Searching for the best lower bound from a fixed number of operators: 5 electrons in 5 orbitals of H₃C···H···CN with H1 1.20 Å from C2 and 1.46 Å from C6

The reacting complex H₃C···H···CN, with H1 1.20 Å from C2 and 1.46 Å from C6, in a straight line. Bond lengths in Å: C6–N 1.14. We keep 5 electrons in 5 localized ROHF/cc-pVDZ orbitals of the doublet, and freeze the other 18. Filled in the mean field: 1 = σ(C2–H1–C6), 2 = π(C6–N). Half filled: 3 = sp(C2) − sp(C6). Empty: 4 = π*(C6–N), 5 = σ*(H1–C2).

Let a_p and b_p remove an up and a down electron from orbital p, and E_pq = a_p†a_q + b_p†b_q. Then H = Σ h_pq E_pq + ½ Σ (pq|rs) (E_pq E_rs − δ_qr E_ps) is defined by these rounded integrals, with h_pq = h_qp and (pq|rs) = (qp|rs) = (rs|pq). Any others are set to zero. That can drop small repulsion integrals, apart from their mean field, which we add to h. With that and the rounding, this H is only a model of the active space. Energies are in millihartree.
h11 = −2237, h22 = −1893, h33 = −1927, h44 = −1562, h55 = −1237, h13 = 193, h15 = −108, h24 = −166, h35 = −202
(11|11) = 558, (11|22) = 280, (11|33) = 469, (11|44) = 312, (11|55) = 566, (22|22) = 534, (22|33) = 335, (22|44) = 530, (22|55) = 252, (33|33) = 469, (33|44) = 370, (33|55) = 465, (44|44) = 558, (44|55) = 280, (55|55) = 627
(12|12) = 8, (13|13) = 144, (14|14) = 17, (15|15) = 117, (23|23) = 15, (24|24) = 152, (25|25) = 4, (34|34) = 30, (35|35) = 95, (45|45) = 8
(11|13) = 22, (11|15) = 81, (11|24) = 75, (11|35) = 28, (22|13) = −96, (22|15) = −9, (22|24) = −39, (22|35) = 80, (33|13) = −32, (33|15) = −5, (33|24) = 77, (33|35) = 39, (44|13) = −113, (44|15) = −11, (44|24) = −23, (44|35) = 94, (55|13) = 71, (55|15) = 82, (55|24) = 65, (55|35) = −10
(12|14) = 11, (12|23) = −11, (12|25) = −4, (12|34) = −14, (12|45) = −7, (13|15) = 9, (13|24) = −35, (13|35) = −92, (14|23) = −14, (14|25) = −6, (14|34) = −22, (14|45) = −10, (15|24) = −4, (15|35) = 37, (23|25) = 7, (23|34) = 18, (23|45) = 9, (24|35) = 30, (25|34) = 9, (25|45) = 5, (34|45) = 14

E₀ is the lowest energy of this finite-basis H for 5 electrons with total spin 1/2. ⟨H⟩ is linear in the moments γ_pq = ⟨E_pq⟩ and Γ(pq|rs) = ⟨E_pq E_rs⟩ − δ_qr γ_ps, the spin-free one- and two-electron reduced density matrices (RDMs). As H is real, we can take the state to be real, with γ_pq = γ_qp and Γ(pq|rs) = Γ(rs|pq) = Γ(qp|sr). Minimizing ⟨H⟩ over all values of the moments that meet a chosen set of necessary conditions is a semidefinite program, and gives a lower bound (the variational 2-RDM method, or bootstrap).

Our operators are the excitations E_pq, the triplet excitations M_pq = √6 b_p†a_q, the singlet pairs S_pq = b_q a_p + b_p a_q, the triplet pairs T_pq = √6 a_q a_p, the hole pairs S† and T†, and c_p = √2 a_p and c†. The square roots only clear fractions. Averaging a state over all directions of its spin leaves γ and Γ unchanged, so we always do so, for trial states too. Then γ and Γ determine the averages of our operators' products. Normal ordering gives
⟨M_pq†M_rs⟩ = 3δ_pr γ_qs − Γ(qp|rs) − 2Γ(qs|rp)
⟨S_pq†S_rs⟩ = Γ(pr|qs) + Γ(ps|qr)
For holes, add 2δ_pq w_rs + 2δ_rs w_pq − δ_ps w_rq − δ_rq w_ps to each Γ(pq|rs), where w = δ − γ.

The N-representability conditions that we impose are:
- Sum rules, two for the number of electrons and one for the total spin: Σ γ_pp = 5, Σ_r Γ(pq|rr) = 4γ_pq and Σ Γ(pq|qp) = −4.
- Box bounds: 0 ≤ γ_pp ≤ 2, 0 ≤ Γ(pp|qq) ≤ 4, and any other γ is within ±1 and Γ within ±2.
- ⟨A†A⟩ ≥ 0 for each single operator A above.
- The square O†O has ⟨O†O⟩ ≥ 0 for every real combination O of the operators in a chosen basis, so that their moment matrix ⟨A†B⟩ is positive semidefinite. It has a block for each type of operator, and the constant 1 counts as type E. Complete blocks give the P (S, T), Q (S†, T†) and G (E, M) conditions.

This H is small enough to diagonalize, so we do that first. To make a trial state, we take the main kets of the exact lowest state, and optimize and round their amplitudes. This trial state, which we don't normalize, gives an upper bound. In its kets, pq creates the singlet pair a_p†b_q† + a_q†b_p†, pp creates a_p†b_p†, and a lone p creates a_p†.
ψ = 100|11 22 3⟩ − 17|11 44 3⟩ − 6|11 23 4⟩ − 6|22 55 3⟩ − 5|22 35 1⟩ + 4|13 22 5⟩ − 3|11 24 3⟩ + 3|12 33 4⟩ + 2|11 45 2⟩ + 2|22 55 1⟩ − |22 44 1⟩ + |35 44 1⟩ + |44 55 3⟩
Its energy is U ≈ −6592.343, and its correlation energy, counted from its first ket, is 50. The orbitals hold 1.98, 1.94, 1.00, 0.06 and 0.02 electrons. By the gap we mean U minus the lower bound, and by a gain or loss a rise or fall of the lower bound. We also solve with complete blocks beforehand, and use that bound and E₀ to judge our progress and decide when to stop.

We start with the operators that come nearest to annihilating ψ, those whose ⟨A†A⟩ in ψ is under 0.7 times its average over all states with this number and spin:
Block E: all but the constant, E11, E22, E31, E32, E41, E42, E43, E51, E52 and E53
Block M: all but M31, M32, M33, M41, M42, M43, M51, M52 and M53
Block S: all but S11, S12, S13, S22 and S23
Block S†: all but S34†, S35†, S44†, S45† and S55†
Block T: all but T12, T13 and T23
Block T†: all but T34†, T35† and T45†
Block c: c4, c5
Block c†: c1†, c2†
The bound is then −8262.

We may add 9 operators, and want the smallest gap. We first choose them greedily. At each step we look for single operators or small groups that would rule out the current minimizer, and shortlist them, mainly by cheap estimates that use ψ. We try each candidate by solving again, and keep the one that raises the bound most per operator. Those that we show or work through are picked afterwards: the winner, and a sample that favours large gains and violations. Choices are made before rounding, and ties or very near ties are broken arbitrarily. Gains, losses and computed bounds follow from the rounded gaps, so a very small gain or loss shows as zero. Moments, matrix entries, weights and other diagnostics are each rounded from unrounded values, so they can disagree in the last digits, or show as zero when small. Numbers are computed in floating point unless they are called proved. Proved bounds are rounded outwards, and the windows between them come from the printed numbers, as do percentages. By the minimizer we mean the optimal moments, taken near their analytic centre if they aren't unique.

The dual solution is a certificate: it writes ⟨H⟩ as the bound plus nonnegative terms, such as weighted squares. A term's slack is its value in ψ, so the slacks add up to the gap and show where the bound, or ψ, falls short. In a tight certificate, an operator's square can therefore have a large weight only if the operator nearly annihilates ψ. A certificate's split into squares isn't unique, so squares that we quote in different places can come from different splits. In tables, O combines the new operators, and perhaps some already in the basis, so that its square has a negative average at the minimizer.

Step 1. The gap is 1670. We try 43 candidates, and show 9.
The off-diagonal moments that lower the minimizer's energy most, relative to ψ, are Γ(13|35) = 2 (0.13 in ψ; coefficient −184 in ⟨H⟩, counting every term with this moment), Γ(24|24) = −2 (−0.33 in ψ; coefficient 152 in ⟨H⟩), Γ(15|15) = −2 (−0.12 in ψ; coefficient 117 in ⟨H⟩) and Γ(15|35) = −2 (−0.02 in ψ; coefficient 74 in ⟨H⟩).
add | O | ⟨O†O⟩ | in ψ | gain
E53 | E53 + 0.9 E15 + 0.9 E24 | −6.1 | 1.0 | 562
M42 | M15 − M35 + M42 | −18 | 5.7 | 398
M51 | M13 + M35 − M51 | −18 | 5.8 | 433
M52 | M14 − M25 + M52 | −18 | 5.8 | 170
M53 | M15 − 0.8 M53 | −7.4 | 1.8 | 262
S13 | S44 − 0.9 S13 | −6.3 | 0.89 | 518
S44† | S11† − S13† + S44† | −12 | 3.9 | 349
S45† | S23† + 0.8 S45† | −5.1 | 1.2 | 100
T35† | T13† − 0.6 T35† | −2.2 | 0.90 | 107
We keep E53, which moves an electron from sp(C2) − sp(C6) to σ*(H1–C2). The new certificate has E53 in the square of E13 − 0.54 E53 − 0.5 E35 − 0.4 E15 + …, with weight 170, and its cross terms with E53 supply all of the coefficient −184 of Γ(13|35) in ⟨H⟩.

Step 2. The gap is 1108. We try 43 candidates.
Terms with most slack, taking at most one from each block: 152(2 + Γ(24|24)) has 254; 117(2 + Γ(15|15)) has 220; 70(2 − Γ(13|24)) has 138.
Off the diagonal, the energy is lowered most by Γ(24|24) = −2 (−0.33 in ψ; coefficient 152 in ⟨H⟩), Γ(15|15) = −2 (−0.12 in ψ; coefficient 117 in ⟨H⟩), Γ(11|24) = −1.27 (0.00 in ψ; coefficient 150 in ⟨H⟩) and γ15 = 0.86 (0.01 in ψ; coefficient −216 in ⟨H⟩).
As a check, we then solve for each operator not yet in block E, with these gains: the constant → 26; E11 → 26; E22 → 28; E31 → 220; E32 → 154; E41 → 210; E42 → 390; E43 → 166; E51 → 277; E52 → 101.
And for each not yet in block M: M31 → 117; M32 → 225; M33 → 100; M41 → 260; M42 → 369; M43 → 131; M51 → 308; M52 → 98; M53 → 32.
And for each not yet in block S: S11 → 300; S12 → 160; S13 → 137; S22 → 288; S23 → 109.
And for each not yet in block S†: S34† → 182; S35† → 71; S44† → 351; S45† → 71; S55† → 241.
And for each not yet in block T: T12 → 23; T13 → 1; T23 → 27.
And for each not yet in block T†: T34† → 25; T35† → 38; T45† → 13.
And for each not yet in block c: c1 → 17; c2 → 0; c3 → 0.
The best of these is also the best of our candidates. We keep E42, which moves an electron from π(C6–N) to π*(C6–N).

Step 3. The gap is 718. We try 40 candidates, and show 14.
Terms with most slack: 117(2 + Γ(15|15)) has 220; 44(2 − Γ(14|34)) has 88; 36(2 + Γ(23|34)) has 68.
(a) The minimizer has Γ(14|34) = 2 (0.01 in ψ; coefficient −44 in ⟨H⟩), γ11 = 1.52, γ44 = 0.34, Γ(11|44) = 0.45, Γ(14|41) = −0.21, Γ(33|44) = 0.43 and Γ(34|43) = −0.15. For O = M34 + 0.7 M41,
⟨O†O⟩ = [3γ44 − 2Γ(33|44) − Γ(34|43)] + 0.49[3γ11 − 2Γ(11|44) − Γ(14|41)] − 4.2Γ(14|34) = 0.31 + 1.90 − 8.40 = −6.19, against 2.9 in ψ.
Adding M41 would constrain Γ(14|34), Γ(14|23), Γ(14|14) and Γ(14|25), whose box-bound terms have slack 88 + 55 + 34 + 24 = 201. It gains 167.
(b) The minimizer has Γ(15|15) = −2 (−0.12 in ψ; coefficient 117 in ⟨H⟩) and Γ(13|15) = −2 (0.00 in ψ; coefficient 18 in ⟨H⟩). For A = M15, B = M51 and C = M13,
⟨A†A⟩ = 3γ55 − 2Γ(11|55) − Γ(15|51) = 0.28
⟨A†B⟩ = −3Γ(15|15) = 6, ⟨B†B⟩ = 3γ11 − 2Γ(11|55) − Γ(15|51) = 4.42
⟨A†C⟩ = 3γ35 − 2Γ(11|35) − Γ(13|51) = −0.33, ⟨B†C⟩ = −3Γ(13|15) = 6, ⟨C†C⟩ = 3γ33 − 2Γ(11|33) − Γ(13|31) = 1.27
So O = A − B + 0.8C has ⟨O†O⟩ = −17, against 5.3 in ψ.
Adding M51 would constrain Γ(15|15), Γ(13|15), Γ(14|25) and Γ(15|22), whose box-bound terms have slack 220 + 36 + 24 + 6 = 286. It gains 287.
(c) The minimizer has Γ(13|15) = −2 (0.00 in ψ; coefficient 18 in ⟨H⟩), Γ(15|15) = −2 (−0.12 in ψ; coefficient 117 in ⟨H⟩), Γ(11|11) = 1.12, Γ(33|55) = 0.05, Γ(35|53) = 0.05, Γ(35|55) = 0.00 and Γ(55|55) = 0.02. For O = S11 + 0.9 S35 + 0.9 S55,
⟨O†O⟩ = 2Γ(11|11) + 0.81[Γ(33|55) + Γ(35|53)] + 1.62Γ(55|55) + 3.6Γ(13|15) + 3.6Γ(15|15) + 3.24Γ(35|55) = 2.24 + 0.08 + 0.03 − 7.20 − 7.20 + 0.00 = −12.05, against 3.5 in ψ.
Adding S11 would constrain Γ(15|15), Γ(13|15) and Γ(14|14), whose box-bound terms have slack 220 + 36 + 34 = 290. It gains 291.
Gains from other candidates: E22 → 31; E41, E43 and E52 → 337; E43 → 177; E51 → 250; M33 → 80; S13 → 141; S22 → 68; S34† → 116; S44† → 145; S55† → 242; T45† → 38.
We keep S11, which takes a singlet pair from σ(C2–H1–C6).

Steps 4 to 9, showing only what we keep:
step | gap | add | O | ⟨O†O⟩ | in ψ | gain
4 | 427 | E43 | E43 + 0.9 E25 − 0.8 E14 | −5.6 | 0.93 | 180
5 | 247.3 | E32 | E25 + 0.9 E32 | −3.0 | 0.79 | 87.4
6 | 159.9 | S13 | S13 − S35 − S44 | −2.3 | 0.81 | 39.5
7 | 120.4 | E52 | E14 − 0.7 E52 | −1.9 | 0.94 | 30.9
8 | 89.5 | E22 | E15 + 0.8 E33 − 0.5 E22 | −0.32 | 0.066 | 20.6
9 | 68.9 | 1 | E44 + 0.9 E22 − 0.7 E15 − 1.8 | −0.13 | 0.005 | 20.1

With 9 operators added, the bound is −6641.1 and the gap is 48.8.

Later choices can make earlier ones redundant, so we next try swaps. We take out each of the added operators in turn, try up to 20 likely others in its place, and list the best of them. For up to seven rounds we make the best swap, unless it gains very little. After the first round, a table may show only the best swap and a random sample of the others.

Swap 1. The gap is 48.8.
Terms with most slack: the square of E24 − 0.71 E13 + 0.35 E42 + 0.23 E35 + … with weight 192 has 13; the square of S55 + 0.72 S35 + 0.33 S44 − 0.22 S15 + … with weight 92 has 8.
Off the diagonal, the energy is lowered most by Γ(24|24) = −0.59 (−0.33 in ψ; coefficient 152 in ⟨H⟩), Γ(13|35) = 0.22 (0.13 in ψ; coefficient −184 in ⟨H⟩), Γ(15|15) = −0.25 (−0.12 in ψ; coefficient 117 in ⟨H⟩) and Γ(22|35) = −0.09 (0.00 in ψ; coefficient 160 in ⟨H⟩).
take out | gap without it | put in | gap then
1 | 68.9 | E11 | 48.8
E22 | 77.7 | E11 | 48.8
E32 | 108.2 | M42 | 48.7
E42 | 459 | M42 | 147.1
E43 | 51.0 | S44† | 37.8
E52 | 80.4 | M42 | 45.8
E53 | 83.8 | E31 | 56.8
S11 | 329 | M51 | 84.9
S13 | 81.2 | E31 | 54.7
Without E43, the minimizer has Γ(22|22) = 1.73 (1.93 in ψ), Γ(24|24) = −0.58 (−0.33 in ψ; coefficient 152 in ⟨H⟩), γ22 = 1.86, γ44 = 0.10 and Γ(44|44) = 0.05. For O = S22† + 0.3 S44†,
⟨O†O⟩ = [4 − 4γ22 + 2Γ(22|22)] + 0.09[4 − 4γ44 + 2Γ(44|44)] + 1.2Γ(24|24) = 0.02 + 0.33 − 0.70 = −0.35, against 0.066 in ψ.
We swap E43 for S44†.

Swap 2. The gap is 37.8.
Slack in each block or other part of the certificate, leaving out any that rounds to zero: E 16.1, M 4.2, S 11.4, S† 4.2, T 0.9, T† 1.0.
take out | gap without it | put in | gap then
1 | 56.6 | E11 | 37.8
E22 | 64.8 | E11 | 37.8
E32 | 162.0 | S34† | 38.0
E42 | 218.1 | E31 | 78.1
E52 | 103.1 | M42 | 43.8
E53 | 75.8 | E31 | 46.7
S11 | 285.3 | M51 | 42.5
S13 | 72.7 | E31 | 41.7
S44† | 51.0 | S22 | 38.1
These swaps would gain very little, if anything, so we stop.

A greedy search favours the blocks that it has already opened. So for each block that lacks more than 5 operators at the start, we also try filling it first, and using the others only once it stops gaining. In both stages we undo any last steps that gain little per operator. These are the operators picked, with the gap after each:
Block E first: E53 → 1108; E42 → 718; E51 → 468; E41 → 280.5; E43 → 176.2; E32 → 130.0; E31 → 103.2; E22 → 78.6; the constant → 59.1.
Block M first: M51 → 1237; M33 → 863; M42 → 519; M41 → 332; M52 → 243.7; M43 → 208.4; M32 → 165.9; M53 → 138.3; M31 → 135.2.
We also try a beam search, with a tighter shortlist. It extends each basis by only its most promising candidates, and keeps the best four such bases of each size, counting those with equal gaps as one. It picks these, with the gap after each: S13 → 1152; E42 → 649; S11 → 381; E32 → 231.9; E31 → 153.0; M42 → 90.2; S22 → 65.1; S44† → 50.9; E53 → 40.0.

We can also work downwards, by completing blocks and then repeatedly dropping the new operators that the certificate needs least, until few enough are left:
blocks completed | new operators | gap with them all | left after pruning | gap
all | 42 | 10.52 | E11, E22, E31, E32, E42, E53, M51, M53, S44† | 48.2
We also try completing block E, but even that doesn't beat the greedy choice, so we don't prune it.

The best choice that we kept is the constant, E22, E32, E42, E52, E53, S11, S13 and S44†, with a gap of 37.8 against the greedy 48.8. It has 8 operators in common with the greedy choice.

Completing every block, which gives all of P, Q and G, would leave a gap of 10.52. Adding the T1 and T2 conditions as well, ⟨O†O + OO†⟩ ≥ 0 for every cubic O, would leave 2.058.

The sum-of-squares certificate for the conditions that we chose, rounded to rational numbers and verified in exact arithmetic, proves E₀ ≥ −6630.2. These are some of its main squares:
weight | operator | slack
241 | E44 + 0.94 E22 − 0.64 E13 − 2.09 + … | 2.6
224 | S55 + 0.13 S11 + 0.09 S13 + 0.08 S33 + … | 4.9
199 | E24 − 0.58 E13 + 0.27 E42 + 0.16 E53 + … | 4.9
166 | S35 − 0.25 S13 + 0.14 S44 + 0.1 S15 + … | 3.2
87 | E34 − 0.4 E12 − 0.38 E45 − 0.26 E14 + … | 4.3
50 | S22† − 0.24 S13† + 0.21 S44† − 0.12 S24† + … | 0.4
The sum E22 + E44 counts the electrons in π(C6–N) and π*(C6–N) together, and that number fluctuates much less than its parts: its variance is 0.0004 in ψ, against 0.11 for E44 alone.
To see why S55 and S11 go together, note that S55|22 55 3⟩ = S11|11 22 3⟩. These kets have amplitudes −6 and 100 in ψ, so they cancel in S55 + 0.06 S11. Its square averages to 0.0016 in ψ, against 0.016 for S55 alone.
Note that E24|11 44 3⟩ = E42|11 22 3⟩. These kets have amplitudes −17 and 100 in ψ, so they cancel in E24 + 0.17 E42. Its square averages to 0.0014 in ψ, against 0.057 for E24 alone.

With the trial state, we have proved −6630.2 ≤ E₀ ≤ −6592.3, a window of 37.9, or 76% of ψ's correlation energy. Our earlier diagonalization gave E₀ ≈ −6593.7, so the lower bound is off by 36.5 and the upper by 1.4.